Free energy of the spin-½ XY antiferromagnet on the hexagonal diamond lattice at T = 3

The infinite hexagonal diamond lattice has sites A, B, C and D in each cell (x,y,z). The bonds are A–B, A–B(−1,0,0), A–B(0,−1,0), A–D(0,0,−1), B–C, C–D, C–D(1,0,0), C–D(0,1,0) and their translates, where a bare letter means cell 0. Each site has Pauli matrices X, Y, Z, and H is the sum of XᵢXⱼ + YᵢYⱼ over bonds. Bound f = −T ln tr e^(−H/T) per site.

Bounds are rounded outwards (lower ones down, upper ones up). Gaps and their scale Δ come from the printed numbers, and Δ is rounded up.

Cover the lattice with copies of a tile of N sites. The product of their Gibbs states gives Nf ≤ −T ln tr e^(−H_tile/T) + ⟨cut bonds⟩ (Gibbs–Bogoliubov). For a lower bound, put bonds related by H's symmetries in one class, and divide each coupling in the tile by the share of its class that the tiles keep. H is then the mean of that tiling's symmetric images, and as f is concave in H, Nf is at least the scaled tile's free energy.

The tile 1 = A, 2 = B, 3 = C, 4 = D has these levels, with Sᶻ = ΣZᵢ/2.
Sᶻ = 0: on ↑↑↓↓, ↑↓↑↓, ↑↓↓↑, ↓↑↑↓, ↓↑↓↑, ↓↓↑↑, [0, 2, 0, 0, 0, 0; 2, 0, 2, 2, 0, 0; 0, 2, 0, 0, 2, 0; 0, 2, 0, 0, 2, 0; 0, 0, 2, 2, 0, 2; 0, 0, 0, 0, 2, 0] gives −2√5, −2, 0 (×2), 2, 2√5
Sᶻ = ±1: on ↑↑↑↓, ↑↑↓↑, ↑↓↑↑, ↓↑↑↑, [0, 2, 0, 0; 2, 0, 2, 0; 0, 2, 0, 2; 0, 0, 2, 0] gives −1 − √5, 1 − √5, −1 + √5, 1 + √5
Sᶻ = ±2: 0
The trace is e^(1.49) + 2e^(1.08) + e^(2/3) + 2e^(0.41) + 4 + … ≈ 22.03, and the cut bonds average zero, so f ≤ −2.3193. Scaling 1–2, 3–4 by 3 and 2–3 by 2 makes the trace e^(4.2164) + 2e^(2.775) + 2e^(1.442) + e^(4/3) + 4 + … ≈ 116.98, so f ≥ −3.5716.

These are the bounds from the most compact tiles found, with times that leave out that search.
N | bonds kept | f ≥ | f ≤ | time
4 | 3 of 8 | −3.5716 | −2.3193 | 0.02 s
8 | 8 of 16 | −3.1900 | −2.3941 | 0.05 s
12 | 15 of 24 | −3.0176 | −2.4701 | 3 s

Now order the sites by z, then y, then x, then letter. Give each a shield, a few earlier sites, and let h be its bonds to earlier sites. By strong subadditivity, f is at least the mean over sites of ⟨h⟩ − T[S(site and shield) − S(shield)]. Each term alone is at least −T ln λmax(R), where R is e^(−h/T) traced over the site.
A has the earlier neighbours B(−1,0,0), B(0,−1,0), D(0,0,−1), and R has eigenvalues 2.231 (×4), 2.744 (×2), 3.773 (×2). Its shield then grows by D(0,1,−1), B(1,−1,0).
B has the earlier neighbour A, and R = 2.231. Its shield then grows by D(0,1,−1), B(1,−1,0), D(1,0,−1), C(−1,0,0).
C has the earlier neighbour B, and R = 2.231. Its shield then grows by C(−1,0,0), C(1,−1,0), C(0,−1,0), C(2,−1,0).
D has the earlier neighbours C, C(−1,0,0), C(0,−1,0), and R has eigenvalues 2.231 (×4), 2.744 (×2), 3.773 (×2). Its shield then grows by D(−1,0,0), D(1,−1,0).
So −(3/4) ln(3.773 × 2.231 × 2.231 × 3.773) gives f ≥ −3.20. The Markov entropy decomposition instead minimizes that mean over density matrices that agree wherever their images under H's symmetries overlap, with shields grown to k sites. Its gap to the best tiling's f ≤ −2.4701 is given relative to Δ = 0.671, the most that the best lower bound lets f lie below −T ln 2.
k | unknown averages | f ≥ | gap/Δ | time
1 | 21 | −3.0295 | 83% | 0.3 s
2 | 23 | −2.8643 | 59% | 0.2 s
3 | 51 | −2.8373 | 55% | 0.6 s
4 | 215 | −2.7774 | 46% | 2 s
5 | 974 | −2.7496 | 42% | 11 s

These are some uncertified averages in the density matrices that attain those bounds, with a dash where none of them holds the sites.
average | k = 1 | k = 2 | k = 5
⟨XX⟩ on A, B | −0.436 | −0.399 | −0.340
⟨XX⟩ on A, D(0,0,−1) | −0.422 | −0.394 | −0.353
⟨XX⟩ on B(−1,0,0), B(0,−1,0) | 0.561 | 0.364 | 0.181
⟨XX⟩ on B(−1,0,0), D(0,0,−1) | 0.557 | 0.333 | 0.207
⟨XX⟩ on A, D(0,1,−1) | – | −0.567 | −0.221

With translations as the only lattice symmetry, k = 4 gives −2.7940. For comparison, the high-temperature series −T ln 2 − 2T⁻¹ + (7/3)T⁻³ is no bound. It is set beside the bounds on f here.
T | k = 4 ≥ | tiles ≤ | series
12 | −8.485 | −8.421 | −8.483
6 | −4.495 | −4.363 | −4.481
3 | −2.778 | −2.470 | −2.660
3/2 | −2.360 | −1.731 | −1.682
3/4 | −2.374 | −1.554 | 2.344